Casimir bounds for spins 2 on a nonagonal bipyramid

All 11 sites have spin s = 2. H = Σ J Sᵢ·Sⱼ over 27 bonds:
J = 2 on 1–10, 1–11, 2–10, 2–11, 3–10, 3–11, 4–10, 4–11, 5–10, 5–11, 6–10, 6–11, 7–10, 7–11, 8–10, 8–11, 9–10, 9–11
J = −1 on 1–2, 1–9, 2–3, 3–4, 4–5, 5–6, 6–7, 7–8, 8–9
Bound E₀, the lowest of its 4.9×10⁷ energies, by splitting H into solvable pieces.

Bounds are rounded outwards (lower ones down, upper ones up). Gaps come from the printed bounds.

If H is a sum of pieces, E₀ is at least the sum of their lowest eigenvalues. S(A) sums the spins on the sites A, so S(A)² = Σ s(s+1) + 2Σ Sᵢ·Sⱼ. Two such spins of sizes a and b, coupled to c (written a ⊗ b → c), have S(A)·S(B) = [c(c+1) − a(a+1) − b(b+1)]/2. Images are under the 36 symmetries generated by (2 9)(3 8)(4 7)(5 6), (10 11) and (1 2 3 4 5 6 7 8 9).

Minimizing each bond, E₀ ≥ −9×2×2 − 18×2×2×(2 + 1) = −252. That would need S₁₀·S(1…9) = −9×6 = −54, below its minimum −38.

A star is a site with some of its neighbours. A linear program shares the couplings among stars:
  2 S₁₀·S(1…9) ≥ −2×2×(18 + 1) = −76; likewise S₁₁·S(1…9)
  −S₁·S₂ ≥ −2×2 = −4; likewise S₁·S₉, S₂·S₃, S₃·S₄, S₄·S₅, S₅·S₆, S₆·S₇, S₇·S₈ and S₈·S₉
So E₀ ≥ −2×76 − 9×4 = −188.

Any state's mean energy bounds E₀ from above. A collinear state with 10, 11 down satisfies every bond and gives −18×8 − 9×4 = −180. In a coupled state Sᵢ acts as gᵢS(A) (projection theorem), with g = 1 at first. Joining A to B adds the energy K times the product S(A)·S(B), where K = Σ J gᵢgⱼ over the bonds between them:
  Align S(1…9) to 18: g = 1/9, inner bonds −9×1×4 = −36.
  Align S(10,11) to 4: g = 1/2.
  S(1…9) with S(10,11), 18 ⊗ 4 → 14: product (210 − 342 − 20)/2 = −76, K = 18×2×(1/9)×(1/2) = 2, energy −152.
So E₀ ≤ −36 − 152 = −188, with S = 14.

method | certified E₀ | relative gap to −188.00
27 bonds | ≥ −252.00 | 34%
+ 1103 stars | ≥ −188.00 | 0
SDP, ⟨O†O⟩ ≥ 0 for O linear in the spins (6 moments, <0.1 s) | ≥ −270.01 | 44%
SDP, O quadratic (92 moments, 0.2 s) | ≥ −188.0001 | <0.001%
collinear | ≤ −180.00 | 4.3%
coupled | ≤ −188.00 | 0

The bounds meet: E₀ = −188 exactly, and the coupled state minimizes every piece of the last split at once.